Is the CCSD density matrix that of any state? Hydroxylamine (H₂NOH) with its H1–N–O–H3 dihedral at 180°, (6e, 6o)

The model geometry is Cs, with these bond lengths in Å: N–O 1.41; N–H1, N–H2 1.02; O–H3 0.96. Angles: H1–N–O 105°, H3–O–N 104°. Dihedral: H1–N–O–H3 124°. From there the two halves turn rigidly about N–O, until the dihedral H1–N–O–H3 is 180°. H is the Coulomb Hamiltonian of 6 electrons in the 6 natural orbitals of a singlet CASSCF/cc-pVDZ solution, with 6 inner orbitals kept full. This finite model is defined by its integrals in double precision, and its lower bounds say nothing about the continuum.

Orbitals (main atomic weights):
1: σ(N–H); N 2p 53%, H1 1s 22%
2: σ(N–H); N 2p 59%, H2 1s 26%
3: σ(N–O); O 2p 55%, N 2p 39%
4: σ*(N–O); N 2p 41%, O 2p 36%
5: σ*(N–H2); H2 1s 48%, N 2p 25%, non-valence 10%
6: σ*(N–H1); H1 1s 50%, N 2p 32%

The determinant Φ with occupations |222000⟩ lies at −130.9904 hartree. E is H's lowest singlet eigenvalue, in millihartree (mEh) from there, and −E will be called the correlation energy. Which positivity conditions do the CCSD moments break, and does that take the CCSD energy below E?

Energy bounds are rounded outwards (lower ones down, upper ones up), and the Hartree–Fock, MP2, CCSD and CCSD(T) energies towards E. The bounds' gaps, and the percentages that follow, come from the printed numbers.

⟨H⟩ is linear in the one- and two-electron density matrices (the moments), so its minimum under conditions that every state obeys is a lower bound, here certified in interval arithmetic. The minimizing moments are called the optimum. With annihilators a, occupations n = a†a and their total N, ⟨B†B⟩ ≥ 0 for any linear combination B of monomials aa (D), a†a† (Q) or a†a (G). For aaa (T1) or a†aa (T2), the three-electron terms cancel in ⟨B†B + BB†⟩ ≥ 0. The moments are spin-invariant, and obey the sum rules ⟨X(N − 6)⟩ = ⟨XS_z⟩ = 0 for X = 1 or a†a.

Full CI (175 singlet functions) gives a state Ψ with the leading weights |222000⟩ 0.960, |220200⟩ 0.015, |202002⟩ 0.0025, |112002⟩ 0.0025, |202020⟩ 0.0025, |112011⟩ 0.0023. Ψ proves E ≤ −83.215 and is numerically exact, so a lower bound's gap to that is its own slack. MP2, CCSD (iterated from the CISD amplitudes) and CCSD(T) are floating-point values for the same H, on the restricted Hartree–Fock solution that Φ relaxes to. Its HOMO–LUMO gap is 1.21 hartree. In mEh from Φ, it lies at −0.139, MP2 at −64.505, CCSD at −82.812 and CCSD(T) at −83.056.

The CCSD moments are symmetrized matrix elements between its left (Λ) and right states. They obey the sum rules and give its energy, but since the two states differ, squares need not be positive. Like the optima, they are uncertified. In this selection, n with no arrow counts both spins, and S is an orbital's spin.
rounded mean of | Ψ | CCSD | DQG+T1+T2 | DQG
n₁ | 1.978 | 1.979 | 1.978 | 1.976
n₂ | 1.977 | 1.977 | 1.977 | 1.975
n₃ | 1.964 | 1.964 | 1.964 | 1.962
n₄ | 0.037 | 0.036 | 0.037 | 0.038
n₅ | 0.022 | 0.022 | 0.023 | 0.025
n₆ | 0.022 | 0.021 | 0.022 | 0.025
a†₄↑a†₄↓a₃↓a₃↑ | −0.122 | −0.121 | −0.122 | −0.126
a†₆↑a†₆↓a₂↓a₂↑ | −0.051 | −0.051 | −0.051 | −0.056
a†₅↑a†₅↓a₂↓a₂↑ | −0.050 | −0.050 | −0.050 | −0.056
S₁·S₂ | −0.005 | −0.005 | −0.005 | −0.005

An eigenvalue is the least value of a condition's mean square over B with coefficients of norm 1. For the CCSD moments:
condition | eigenvalue | its operator B
D | −0.00005 | 0.64 a₄↓a₄↑ − 0.43 a₆↓a₆↑ − 0.36 a₅↓a₄↑ + 0.36 a₅↑a₄↓ − 0.25 a₅↓a₅↑ + …
Q | −0.00005 | 0.76 a†₃↑a†₃↓ − 0.36 a†₁↑a†₁↓ + 0.32 a†₁↑a†₃↓ − 0.32 a†₁↓a†₃↑ − 0.24 a†₂↑a†₂↓ + …
G | −0.00006 | 0.68 a†₃↑a₄↓ − 0.40 a†₁↑a₅↓ + 0.35 a†₂↑a₆↓ + 0.29 a†₂↑a₅↓ + 0.26 a†₁↑a₆↓ + …
T1 | above −10⁻⁵ | –
T2 | −0.00003 | 0.40 n₄↓a₄↑ − 0.36 n₃↑a₄↑ + 0.26 a†₃↓a₄↓a₃↑ + 0.23 n₆↑a₄↑ + 0.22 n₅↑a₄↑ + …

CCSD violates D, for example on orbitals 1, 2 [σ(N–H)], 3 [σ(N–O)], 5 [σ*(N–H2)] and 6 [σ*(N–H1)]. Take B₁ = a₂↑a₁↑, B₂ = a₃↑a₂↑ and B₃ = a₆↑a₅↑.
rounded mean of | Ψ | CCSD
B₁†B₁ = n₁↑n₂↑ | 0.978190 | 0.978268
B₂†B₂ = n₂↑n₃↑ | 0.970806 | 0.971008
B₃†B₃ = n₅↑n₆↑ | 0.000547 | 0.000379
B₁†B₂ = −n₂↑a†₁↑a₃↑ | 0.000021 | 0.000064
B₁†B₃ = a†₁↑a†₂↑a₆↑a₅↑ | 0.019156 | 0.018912
B₂†B₃ = a†₂↑a†₃↑a₆↑a₅↑ | 0.004663 | 0.004530
For B = 3B₁ + B₂ − 155B₃, the last column gives ⟨B†B⟩ = 9×0.978268 + 0.971008 + 24025×0.000379 + 6×0.000064 − 930×0.018912 − 310×0.004530 = −0.111181, against 3.655707 in Ψ.

CCSD violates Q, for example on orbitals 1, 2 [σ(N–H)], 3 [σ(N–O)], 5 [σ*(N–H2)] and 6 [σ*(N–H1)]. Take B₁ = a†₅↑a†₆↑, B₂ = a†₁↑a†₂↑ and B₃ = a†₂↑a†₃↑.
rounded mean of | Ψ | CCSD
B₁†B₁ = (1−n₅↑)(1−n₆↑) = 1 − n₅↑ − n₆↑ + n₅↑n₆↑ | 0.978442 | 0.978536
B₂†B₂ = (1−n₁↑)(1−n₂↑) = 1 − n₁↑ − n₂↑ + n₁↑n₂↑ | 0.000545 | 0.000376
B₃†B₃ = (1−n₂↑)(1−n₃↑) = 1 − n₂↑ − n₃↑ + n₂↑n₃↑ | 0.000512 | 0.000248
B₁†B₂ = a₆↑a₅↑a†₁↑a†₂↑ = a†₁↑a†₂↑a₆↑a₅↑ | 0.019156 | 0.018912
B₁†B₃ = a₆↑a₅↑a†₂↑a†₃↑ = a†₂↑a†₃↑a₆↑a₅↑ | 0.004663 | 0.004530
B₂†B₃ = (1 − n₂↑)a†₃↑a₁↑ | 0.000021 | 0.000022
For B = B₁ − 45B₂ − 13B₃, the last column gives ⟨B†B⟩ = 0.978536 + 2025×0.000376 + 169×0.000248 − 90×0.018912 − 26×0.004530 + 1170×0.000022 = −0.012272, against 0.347887 in Ψ.

The lower bounds L are:
conditions | L | gap over −E | seconds
DQ | −342.395 | 311% | 0.1
DQG | −87.817 | 5.5% | 0.1
DQG+T1 | −84.279 | 1.3% | 0.3
DQG+T1+T2 | −83.363 | 0.18% | 1.6
Each comes with an identity ⟨H⟩ − L = a sum of squares, which holds for any moments that obey the sum rules. Split by condition, the certificates found give, in mEh:
certificate | moments | D | Q | G | T1 | T2 | rounding | ⟨H⟩ − L
DQ | Ψ | 131.072 | 128.107 | – | – | – | 0.001 | 259.180
DQ | CCSD | 131.105 | 128.478 | – | – | – | 0.000 | 259.583
DQG | Ψ | 0.333 | 0.432 | 3.836 | – | – | 0.001 | 4.602
DQG | CCSD | 0.349 | 0.398 | 4.258 | – | – | 0.000 | 5.005
DQG+T1 | Ψ | 0.035 | 0.017 | 0.751 | 0.260 | – | 0.001 | 1.064
DQG+T1 | CCSD | 0.002 | 0.000 | 1.200 | 0.265 | – | 0.000 | 1.467
DQG+T1+T2 | Ψ | 0.001 | 0.001 | 0.086 | 0.002 | 0.058 | 0.000 | 0.148
DQG+T1+T2 | CCSD | 0.002 | 0.001 | 0.301 | 0.002 | 0.246 | −0.001 | 0.551

CCSD is at least 0.403 mEh above E (about 0.48% of −E), although no state has its moments. CCSD(T) is at least 0.159 mEh above E (about 0.19% of −E). MP2 is at least 18.710 mEh above E (about 22% of −E).